Ising model on the cubic lattice of linked octahedra, with J₁, J₂ and J₄

The infinite cubic lattice of linked octahedra consists of the integer points (x, y, z) with exactly two coordinates divisible by 3, with metric R² = x² + y² + z². Each site has a spin σ = ±1, and H = Σ J σᵢσⱼ, counting each pair once, with couplings labelled by symmetry class.

class | R² | example | pairs per site
1 | 1 | (1,0,0) to (2,0,0) | 1/2
2 | 2 | (1,0,0) to (0,1,0) | 2
4 | 5 | (2,0,0) to (0,1,0) | 4

Bound the ground-state energy per site, E₀, for (J₁, J₂, J₄) = (3, 3, 2), (5, 3, −1) and (−4, 2, 1).

With spatial averages C = ⟨σᵢσⱼ⟩, the energy per site is E = (1/2)J₁C₁ + 2J₂C₂ + 4J₄C₄. An inequality that holds in every state of a small cluster can be averaged over all the cluster's symmetry images. That makes it a linear constraint on these moments in any configuration, periodic or not. Below, a, b, c, … are the values on a cluster's sites, in order, and brackets give the classes of their pairs. Each step adds a constraint that the last optimum violates, and minimizes E again. The steps were picked from a wider search, with the final certificate known.

For (3, 3, 2), E = (3/2)C₁ + 6C₂ + 8C₄. Term by term, E ≥ −31/2 at the moments (C₁, C₂, C₄) = (−1, −1, −1).
On the triangle a (2,0,0), b (0,1,0), c (0,0,1) [bc in class 2; ab, ac in 4], ⟨(a+b+c)²⟩ = 3 + 2C₂ + 4C₄ ≥ 1, as the sum is odd, so L₁ = 1 + C₂ + 2C₄ ≥ 0. It was −2 at the last optimum; now linear programming gives E ≥ −15/2 at (−1, −1, 0).
On the triangle a (1,0,0), b (2,0,0), c (0,1,0) [ab in 1; ac in 2; bc in 4], (a+b+c)² ≥ 1 gives L₂ = 1 + C₁ + C₂ + C₄ ≥ 0. It was −1; now E ≥ −6 at (0, −1, 0).
On (1,0,0), (0,1,0), (0,0,1) [all pairs in class 2], (a+b+c)² ≥ 1 gives L₃ = 1 + 3C₂ ≥ 0. It was −2; now E ≥ −31/6 at (−1/3, −1/3, −1/3).
The certificate is E + 31/6 = (13/4)L₁ + (3/2)L₂ + (5/12)L₃, in which no term is negative. From above, a search of periodic cells suggests σ = −1 only where y + z ≡ 0 mod 2 (12-site cell). Per cell 4 of 6, 16 of 24 and 32 of 48 pairs are antiparallel, which matches the optimum, so E₀ = −31/6.
Relative to the ordering energy (a uniformly random configuration’s energy minus this one’s), 31/6, the gap went 200%, 45%, 16%, 0, and dropping one constraint reopens it to 84% (L₁), 19% (L₂) or 16% (L₃). For general couplings the multipliers are (8J₄ − J₁)/4 on L₁, J₁/2 on L₂ and (8J₂ − J₁ − 8J₄)/12 on L₃. Varying J₂ alone, the proof holds for J₂ ≥ 19/8. Below 19/8 the structure is beaten by σ = −1 only where x + y + z ≡ 0 mod 2 (12-site cell), with moments (−1, 1, −1).

For (5, 3, −1), E = (5/2)C₁ + 6C₂ − 4C₄. With L₁ to L₃, E ≥ −17/2 at (−1, −1/3, 1).
On the sites of L₁, (b+c−a)² ≥ 1 gives L₄ = 1 + C₂ − 2C₄ ≥ 0. It was −4/3; now E ≥ −35/6 at (−1, −1/3, 1/3).
The certificate is E + 35/6 = (4/3)L₃ + 2L₄ + (5/2)(1 + C₁). Take σ = −1 only where x + y + 3z ≡ 0, 1, 5 mod 6 (12-site cell). Per cell 6 of 6, 16 of 24 and 16 of 48 pairs are antiparallel, which matches the optimum, so E₀ = −35/6.
Relative to the ordering energy, 35/6, the gap went 46%, 0, and dropping one constraint reopens it to 2.9% (L₃) or 46% (L₄). The simpler choice of σ = +1 only where y ≡ 1, 2 mod 3 (6-site cell) has moments (1, −1/3, −1/3), so the certificate's nonzero terms are L₄ = 4/3 and 1 + C₁ = 2, and it lies 2·(4/3) + (5/2)·2 = 23/3 above the lower bound.

For (−4, 2, 1), E = −2C₁ + 4C₂ + 4C₄. With L₁ to L₄, E ≥ −14/3 at (1, −1/3, −1/3).
The certificate is E + 14/3 = 2L₁ + (2/3)L₃ + 2(1 − C₁). Take σ = +1 only where y ≡ 1, 2 mod 3 (6-site cell). Per cell 0 of 3, 8 of 12 and 16 of 24 pairs are antiparallel, which matches the optimum, so E₀ = −14/3.
Relative to the ordering energy, 14/3, dropping one constraint reopens the gap to 57% (L₁) or 29% (L₃). For general couplings the multipliers are 2J₄ on L₁, (2J₂ − 2J₄)/3 on L₃ and −J₁/2 on (1 − C₁). Varying J₄ alone, the proof holds for 0 ≤ J₄ ≤ 2.

The searches whose results were kept took 0.6 s.